Intermediate Hamiltonians for the Hulthén potential

In the continuum in three dimensions, H = −½∇² + V(r) in atomic units, with V(r) = −0.3/(e^(0.3r) − 1). Bound the lowest level E with ℓ = 0 and with ℓ = 1, by splitting off a solvable Coulomb Hamiltonian H₀ and projecting the rest on N functions. Errors, in brackets, are relative to the binding energy.

Bounds are rounded outwards (lower ones down, upper ones up), and the Sturmians' κ and Z in the safe direction. Errors come from the printed numbers.

Write H = H₀ + W with W > 0. By Cauchy–Schwarz, W ≥ Σ|i⟩(B⁻¹)ᵢⱼ⟨j| for any N functions, where Bᵢⱼ = ⟨i|1/W|j⟩. Bazley takes H₀'s lowest eigenstates, so the levels are bounded below by those of an N×N matrix, but capped at the first level of H₀ that is left out. Ritz's upper bound uses ⟨i|W|j⟩ in place of B⁻¹. Integrals and eigenvalues are enclosed in interval arithmetic, and errors are measured from the middle of a validated node count's interval. The tables give that matrix's lowest eigenvalue, the cap, and the resulting bounds.

For ℓ = 0, −0.361250001 < E < −0.361249999, and the next level is between −0.020001 and −0.019999. The base potential −1.05/r leaves W = 1.05/r − 0.3/(e^(0.3r) − 1). H₀'s levels begin −0.55125, −441/3200 and −49/800, and its first two reduced radial functions are r e^(−21r/20) and (1 − 21r/40)r e^(−21r/40). In the first, ⟨1/W⟩ ≈ 5.45999, whose inverse 0.183151 replaces ⟨W⟩ ≈ 0.191857. For N = 2, with normalized functions, B ≈ [[5.45999, −0.471238], [−0.471238, 8.47516]] and B⁻¹ ≈ [[0.184034, 0.0102327], [0.0102327, 0.118561]].
N | matrix's lowest | cap | lower | Ritz | lower, next level
1 | −0.36810 | −441/3200 | −0.3681 (1.9%) | −0.3593 (0.54%) | −0.138 (590%)
2 | −0.36752 | −49/800 | −0.3676 (1.8%) | −0.3600 (0.35%) | −0.0613 (207%)
3 | −0.36738 | −441/12800 | −0.3674 (1.7%) | −0.3601 (0.32%) | −0.0345 (73%)
4 | −0.36732 | −0.02205 | −0.3674 (1.7%) | −0.3601 (0.32%) | −0.0221 (11%)
6 | −0.36728 | −9/800 | −0.3673 (1.7%) | −0.3602 (0.29%) | −0.02071 (3.6%)

Bound Coulomb states are not complete, but the Sturmians Sₙ, which are r e^(−κr) times Laguerre polynomials orthonormal in the weight 1/r, are. With a base −Z/r, they make H₀ + ½κ² diagonal, with entries κ(n + 1) − Z for n = 0, 1, …. Projecting W on Sₙ/r then proves E ≥ −½κ² if that diagonal plus B⁻¹ is positive, and no omitted entry is negative. Any Z ≥ 1 keeps W positive, and Z is taken about as large as the omitted entries allow. The Ritz column uses its own κ, at which −½κ² is its result. For N = 1, κ = 0.85034 and Z = 1.7 give the entries −0.84966 and 0.00068, and B⁻¹ ≈ 0.8496621 lifts the first to 2.1×10⁻⁶. For N = 2, κ = 0.850015 and Z = 2.5 give the entries −1.649985, −0.79997 and 0.050045. Then B ≈ [[0.60424953, 0.035296498], [0.035296498, 0.56419751]], and the sum [[0.01103044, −0.1039140], [−0.1039140, 0.9789599]] has determinant 2.4×10⁻⁷.
N | κ | Z | lower | Sturmian Ritz | time
1 | 0.85034 | 1.7 | −0.36154 (0.080%) | −0.349 (3.4%) | 0.2 s
2 | 0.850015 | 2.5 | −0.361263 (0.0036%) | −0.36092 (0.091%) | 0.6 s
3 | 0.850000069 | 3.4 | −0.361250059 (0.000016%) | −0.3612419 (0.0022%) | 0.9 s
From below, one Sturmian beats the best result with six bound states.

For ℓ = 1, −0.013791 < E < −0.013790. With the base −1.05/r, H₀'s levels begin −441/3200, −49/800 and −441/12800, and its first two reduced radial functions are r²e^(−21r/40) and (1 − 7r/40)r²e^(−7r/20). In the first, ⟨1/W⟩ ≈ 7.93911, whose inverse 0.125959 replaces ⟨W⟩ ≈ 0.129215. For N = 2, with normalized functions, B ≈ [[7.939112, −1.059108], [−1.059108, 12.82252]] and B⁻¹ ≈ [[0.127362, 0.0105198], [0.0105198, 0.0788567]].
N | matrix's lowest | cap | lower | Ritz
1 | −0.01185 | −49/800 | −0.0613 (345%) | −0.0085 (38%)
2 | −0.013957 | −441/12800 | −0.0345 (150%) | −0.01353 (1.9%)
3 | −0.013958 | −0.02205 | −0.0221 (60%) | −0.01356 (1.7%)
4 | −0.013960 | −49/3200 | −0.0154 (12%) | −0.01359 (1.5%)
6 | −0.013960 | −441/51200 | −0.01396 (1.2%) | −0.01361 (1.3%)
The cap sets the lower bound on E at N = 1, 2, 3 and 4.

With Sturmians, the entries are κ(n + 2) − Z. For N = 1, κ = 0.35 and Z = 1.05 give the entries −0.35 and 0, and B⁻¹ ≈ 0.562743 lifts the first to 0.21. For N = 2, κ = 0.263 and Z = 1.05 give the entries −0.524, −0.261 and 0.002. Then B ≈ [[1.496565, 0.4192100], [0.4192100, 1.522960]], and the sum [[0.200022, −0.199294], [−0.199294, 0.450474]] has determinant 0.050.
N | κ | Z | lower | Sturmian Ritz | time
1 | 0.35 | 1.05 | −0.0613 (345%) | none found | 0.2 s
2 | 0.263 | 1.05 | −0.0346 (151%) | none found | 0.7 s
3 | 0.21 | 1.05 | −0.0221 (60%) | none found | 1 s
4 | 0.175 | 1.05 | −0.0154 (12%) | none found | 1.3 s
6 | 0.1674 | 1.33 | −0.01402 (1.7%) | −0.0123 (11%) | 2.0 s
From below, these Sturmians don't beat the best result with six bound states.